Onsager's bound with moving nuclei: one of charge 6 and mass 1, with four of charge −1

In the 3D continuum and in atomic units, one particle of mass 1 and charge 6 and four of mass 1 and charge −1 interact by Coulomb forces alone. No exchange symmetry is imposed. Bound E, the bottom of the spectrum at zero total momentum.

Final and intermediate bounds are rounded outwards (lower ones down, upper ones up), with their coefficients rounded in the safe direction. Gaps come from the printed bounds.

1. Equal shares. Drop the repulsions, and let each particle split its kinetic energy equally among its attractive pairs. Each of the 4 pairs is a hydrogen atom, ak² − 6/r ≥ −36/(4a), where k is conjugate to r and a = 1/8 + 1/2 = 5/8. So E ≥ −144/(4·(5/8)) = −57.6.

2. Tuned shares. Write the momenta as Q for the positive particle and −Q/4 + vⱼ for the negative ones, where Σ vⱼ = 0. Let S′ = Σ vⱼ². The commutators of rᵢⱼ with −vⱼ and Q are 3/4 and 1 times the canonical one. The kinetic energy is S′/2 + 5Q²/8. Since (3/4)·0.764 + 0.427 = 1, k = −0.764vⱼ + 0.427Q is conjugate to rᵢⱼ, and Σ k² ≤ 0.58370S′ + 0.72932Q². With a = 0.856, aΣ k² is at most the kinetic energy, term by term, so E ≥ −144/(4·0.856) = −4500/107 ≥ −42.06.

3. Onsager's argument. Split 1/r = w + s with s = δ/(e^(δr) − 1). At wavenumber cδ, w's Fourier transform is proportional to 1/c² − Σ 2n/(n² + c²)², which is positive (Mathieu). So Σ qᵢqⱼw ≥ 0 with i = j included, and w(0) = δ/2. The w terms of all pairs are at least −(36 + 4)δ/4. Of the s terms keep only the attractions, with the last step's a and Hulthén's ak² − 6s ≥ −(6 − aδ)²/(4a):
E ≥ −4(6 − 0.856δ)²/(4·0.856) − 10δ ≥ −42.06 + 2δ − 0.856δ². At δ = 1.2, E ≥ −40.90.

4. A trial state. Form an atom. In a product of e^(−ζr) about a nucleus, the recoil's cross terms vanish, and the reduced mass is 1/2. Each pair repels by 5ζ/8.
With four particles attached, the energy 4ζ² − 24ζ + 15ζ/4 is −6561/256 at ζ = 81/32.
So E ≤ −6561/256 ≤ −25.62.

Result: −40.90 ≤ E ≤ −25.62. Relative to the trial state's total binding, 25.62, the gaps are 125% (equal shares), 64.2% (tuned shares) and 59.6% (Onsager).

Second case. One particle of mass 4 and charge 6 and four of mass 1 and charge −1 interact by Coulomb forces alone.

1. Equal shares. Each of the 4 pairs is a hydrogen atom, ak² − 6/r ≥ −36/(4a), where k is conjugate to r and a = 1/32 + 1/2 = 17/32. So E ≥ −144/(4·(17/32)) = −1152/17 ≥ −67.8.

2. Tuned shares. The kinetic energy is S′/2 + Q²/4. Since (3/4)·0.906 + 0.3205 = 1, k = −0.906vⱼ + 0.3205Q is conjugate to rᵢⱼ, and Σ k² ≤ 0.82084S′ + 0.41089Q². With a = 0.608, aΣ k² is at most the kinetic energy, term by term, so E ≥ −144/(4·0.608) = −1125/19 ≥ −59.3.

3. Onsager's argument. The w terms of all pairs are at least −(36 + 4)δ/4.
E ≥ −4(6 − 0.608δ)²/(4·0.608) − 10δ ≥ −59.3 + 2δ − 0.608δ². At δ = 1.6, E ≥ −57.7.

4. A trial state. Form an atom. In a product of e^(−ζr) about a nucleus, the recoil's cross terms vanish, and the reduced mass is 0.8. Each pair repels by 5ζ/8.
With four particles attached, the energy 5ζ²/2 − 24ζ + 15ζ/4 is −41.00625 at ζ = 4.05.
So E ≤ −41.00625 ≤ −41.0.

Result: −57.7 ≤ E ≤ −41.0. Relative to the trial state's total binding, 41.0, the gaps are 65.4% (equal shares), 44.6% (tuned shares) and 40.7% (Onsager).

Third case. One particle of mass 10 and charge 6 and four of mass 1 and charge −1 interact by Coulomb forces alone.

1. Equal shares. Each of the 4 pairs is a hydrogen atom, ak² − 6/r ≥ −36/(4a), where k is conjugate to r and a = 1/80 + 1/2 = 0.5125. So E ≥ −144/(4·0.5125) = −2880/41 ≥ −70.3.

2. Tuned shares. The kinetic energy is S′/2 + 0.175Q². Since (3/4)·0.956 + 0.283 = 1, k = −0.956vⱼ + 0.283Q is conjugate to rᵢⱼ, and Σ k² ≤ 0.91394S′ + 0.32036Q². With a = 0.546, aΣ k² is at most the kinetic energy, term by term, so E ≥ −144/(4·0.546) = −6000/91 ≥ −66.0.

3. Onsager's argument. The w terms of all pairs are at least −(36 + 4)δ/4.
E ≥ −4(6 − 0.546δ)²/(4·0.546) − 10δ ≥ −66.0 + 2δ − 0.546δ². At δ = 1.8, E ≥ −64.2.

4. A trial state. Form an atom. In a product of e^(−ζr) about a nucleus, the recoil's cross terms vanish, and the reduced mass is 10/11. Each pair repels by 5ζ/8.
With four particles attached, the energy 2.2ζ² − 24ζ + 15ζ/4 is −32805/704 at ζ = 405/88.
So E ≤ −32805/704 ≤ −46.5.

Result: −64.2 ≤ E ≤ −46.5. Relative to the trial state's total binding, 46.5, the gaps are 51.2% (equal shares), 41.9% (tuned shares) and 38.1% (Onsager).

Fourth case. One particle of mass 50 and charge 6 and four of mass 1 and charge −1 interact by Coulomb forces alone.

1. Equal shares. Each of the 4 pairs is a hydrogen atom, ak² − 6/r ≥ −36/(4a), where k is conjugate to r and a = 1/400 + 1/2 = 0.5025. So E ≥ −144/(4·0.5025) = −4800/67 ≥ −71.7.

2. Tuned shares. The kinetic energy is S′/2 + 0.135Q². Since (3/4)·0.99 + 0.2575 = 1, k = −0.99vⱼ + 0.2575Q is conjugate to rᵢⱼ, and Σ k² ≤ 0.9801S′ + 0.26523Q². With a = 0.508, aΣ k² is at most the kinetic energy, term by term, so E ≥ −144/(4·0.508) = −9000/127 ≥ −70.9.

3. Onsager's argument. The w terms of all pairs are at least −(36 + 4)δ/4.
E ≥ −4(6 − 0.508δ)²/(4·0.508) − 10δ ≥ −70.9 + 2δ − 0.508δ². At δ = 2, E ≥ −69.0.

4. A trial state. Form an atom. In a product of e^(−ζr) about a nucleus, the recoil's cross terms vanish, and the reduced mass is 50/51. Each pair repels by 5ζ/8.
With four particles attached, the energy 2.04ζ² − 24ζ + 15ζ/4 is −54675/1088 at ζ = 675/136.
So E ≤ −54675/1088 ≤ −50.2.

Result: −69.0 ≤ E ≤ −50.2. Relative to the trial state's total binding, 50.2, the gaps are 42.8% (equal shares), 41.2% (tuned shares) and 37.5% (Onsager).